A sum of squares for the transverse-field Ising model on a graph of six sites and 14 bonds

Each site has a spin ½ with Pauli matrices X, Y, Z, and a string is a product of these. Enclose the lowest eigenvalue E₀ of
  (a) H = Z₁Z₂ + Z₁Z₃ + Z₁Z₄ + Z₁Z₅ + Z₂Z₃ + Z₂Z₄ + Z₂Z₅ + Z₂Z₆ + Z₃Z₄ + Z₃Z₅ + Z₃Z₆ + Z₄Z₅ + Z₄Z₆ + Z₅Z₆ − 2X₁ − X₂ − X₃ − X₄ − X₅ − 2X₆
  (b) H = −4Z₁Z₂ − 4Z₁Z₃ − 4Z₁Z₄ − 4Z₁Z₅ − 4Z₂Z₃ − 4Z₂Z₄ − 4Z₂Z₅ − 4Z₂Z₆ − 4Z₃Z₄ − 4Z₃Z₅ − 4Z₃Z₆ − 4Z₄Z₅ − 4Z₄Z₆ − 4Z₅Z₆ − 3X₁ − 3X₂ − 3X₃ − 3X₄ − 3X₅ − 3X₆

Bounds are rounded outwards (lower ones down, upper ones up). Unless stated otherwise, percentages come from the rounded numbers as printed.

(a) Giving each term its own lowest eigenvalue, E₀ ≥ −22. The aim is to write the energy as a constant plus squares A†A, whose means cannot be negative. H is unchanged by the site permutations (2 3 4 5), (1 6) and (2 3). Average the ground state over the group that these generate, and write ≃ between operators that then have equal means. Then H ≃ 8Z₁Z₂ + 6Z₂Z₃ − 4X₁ − 4X₂. In A†A, two strings with real coefficients leave a cross term only if they commute, and a relative factor i reverses that. Take
  A₁ = 11 − 11X₅ + 3iY₁Z₅ + 3iZ₂Y₅ + 2iZ₃Y₅ + 2iZ₄Y₅ + 3iY₅Z₆
    A₁†A₁ = 277 − 242X₅ − 66Y₁Y₅ + 66Z₂Z₅ + 44Z₃Z₅ + 44Z₄Z₅ + 66Z₅Z₆ + 12Z₂Z₃ + 12Z₂Z₄ + 18Z₂Z₆ + 8Z₃Z₄ + 12Z₃Z₆ + 12Z₄Z₆ ≃ 277 − 242X₂ − 66Y₁Y₂ + 186Z₂Z₃ + 108Z₁Z₂
  A₂ = 9Z₁ + 2Z₂ + 3Z₃ + 3Z₄ + 5Z₅ − 8iY₁ − 2iY₅
    A₂†A₂ = 196 + 36Z₁Z₂ + 54Z₁Z₃ + 54Z₁Z₄ + 90Z₁Z₅ − 144X₁ + 12Z₂Z₃ + 12Z₂Z₄ + 20Z₂Z₅ + 18Z₃Z₄ + 30Z₃Z₅ + 30Z₄Z₅ − 20X₅ + 32Y₁Y₅ ≃ 196 + 234Z₁Z₂ − 144X₁ + 122Z₂Z₃ − 20X₂ + 32Y₁Y₂
Let W = A₁†A₁ + 2A₂†A₂, and compare it with the energy term by term:
operator | coefficient in W | in 72H
Z₁Z₂ | 108 + 2·234 = 576 | 576
Z₂Z₃ | 186 + 2·122 = 430 | 432
X₁ | 2·(−144) = −288 | −288
X₂ | −242 + 2·(−20) = −282 | −288
Y₁Y₂ | −66 + 2·32 = −2 | 0
1 | 277 + 2·196 = 669 | 0
So 72H ≃ W − 669 + 2Z₂Z₃ − 6X₂ + 2Y₁Y₂. As ⟨W⟩ ≥ 0 and no string's mean exceeds 1 in size, E₀ ≥ (−669 − 2 − 6 − 2)/72 = −679/72 ≥ −9.4306.

For an upper bound, take these blocks side by side (unnormalized, with Z = 1 on ↑):
  2|↑↑↑⟩ + 3|↑↑↓⟩ + 4|↑↓↑⟩ + 3|↑↓↓⟩ + 3|↓↑↑⟩ + 4|↓↑↓⟩ + 3|↓↓↑⟩ + 2|↓↓↓⟩ on sites 1, 4 and 6, with ⟨X₁⟩ = ⟨X₆⟩ = 18/19, ⟨Z₁⟩ = ⟨Z₄⟩ = ⟨Z₆⟩ = 0, ⟨X₄⟩ = 17/19, ⟨Z₁Z₄⟩ = ⟨Z₄Z₆⟩ = −6/19
  |↑↑↑⟩ + 2|↑↑↓⟩ + 2|↑↓↑⟩ + 2|↑↓↓⟩ + 2|↓↑↑⟩ + 2|↓↑↓⟩ + 2|↓↓↑⟩ + |↓↓↓⟩ on sites 2, 3 and 5, with ⟨X₂⟩ = ⟨X₃⟩ = ⟨X₅⟩ = 12/13, ⟨Z₂⟩ = ⟨Z₃⟩ = ⟨Z₅⟩ = 0, ⟨Z₂Z₃⟩ = ⟨Z₂Z₅⟩ = ⟨Z₃Z₅⟩ = −3/13
A term's mean is the product of its parts' means in the blocks. This gives ⟨H⟩ = −6/19 − 3/13 − 3/13 − 3/13 − 6/19 − 2·(18/19) − 12/13 − 12/13 − 17/19 − 12/13 − 2·(18/19) = −2168/247 ≤ −8.7773.

Hence −9.4306 ≤ E₀ ≤ −8.7773, a gap of 7.4% of the trial energy's depth below the spectrum's mean (at 0). Numerically (uncertified) E₀ ≈ −9.2573, so the upper bound has 73% of the slack. Of the unrounded lower bound's slack in the ground state, in shares rounded to add up, the squares in turn hold 23%, 39%, and the leftover terms 38%.

(b) Term by term, E₀ ≥ −74. Average as before. Then H ≃ −32Z₁Z₂ − 24Z₂Z₃ − 6X₁ − 12X₂. Take
  A₁ = 12 − 4Z₃Z₅ − 8Z₃Z₆ − 2X₃ + iZ₃Y₆
    A₁†A₁ = 229 − 96Z₃Z₅ − 192Z₃Z₆ − 48X₃ + 64Z₅Z₆ − 16X₆ − 4Y₃Y₆ ≃ 229 − 96Z₂Z₃ − 128Z₁Z₂ − 48X₂ − 16X₁ − 4Y₁Y₂
Let W = A₁†A₁:
operator | in W | in 4H
Z₁Z₂ | −128 | −128
Z₂Z₃ | −96 | −96
X₁ | −16 | −24
X₂ | −48 | −48
Y₁Y₂ | −4 | 0
1 | 229 | 0
So 4H ≃ W − 229 − 8X₁ + 4Y₁Y₂. Thus E₀ ≥ (−229 − 8 − 4)/4 = −241/4 = −60.25.

For an upper bound, take these blocks side by side:
  |↑↓↓⟩ + |↓↑↓⟩ + |↓↓↑⟩ + 7|↓↓↓⟩ on sites 1, 4 and 6, with ⟨X₁⟩ = ⟨X₄⟩ = ⟨X₆⟩ = 7/26, ⟨Z₁⟩ = ⟨Z₄⟩ = ⟨Z₆⟩ = −25/26, ⟨Z₁Z₄⟩ = ⟨Z₄Z₆⟩ = 12/13
  |↓↓↓⟩ on sites 2, 3 and 5, with ⟨X₂⟩ = ⟨X₃⟩ = ⟨X₅⟩ = 0, ⟨Z₂⟩ = ⟨Z₃⟩ = ⟨Z₅⟩ = −1, ⟨Z₂Z₃⟩ = ⟨Z₂Z₅⟩ = ⟨Z₃Z₅⟩ = 1
This gives ⟨H⟩ = −4·(−25/26)·(−1) − 4·(−25/26)·(−1) − 4·(12/13) − 4·(−25/26)·(−1) − 4 − 4·(−1)·(−25/26) − 4 − 4·(−1)·(−25/26) − 4·(−1)·(−25/26) − 4 − 4·(−1)·(−25/26) − 4·(−25/26)·(−1) − 4·(12/13) − 4·(−1)·(−25/26) − 3·(7/26) − 3·(7/26) − 3·(7/26) = −1467/26 ≤ −56.4230.

Hence −60.25 ≤ E₀ ≤ −56.4230, a gap of 6.8% of the trial energy's depth below the spectrum's mean (at 0). Numerically E₀ ≈ −57.4660, so the lower bound has 73% of the slack.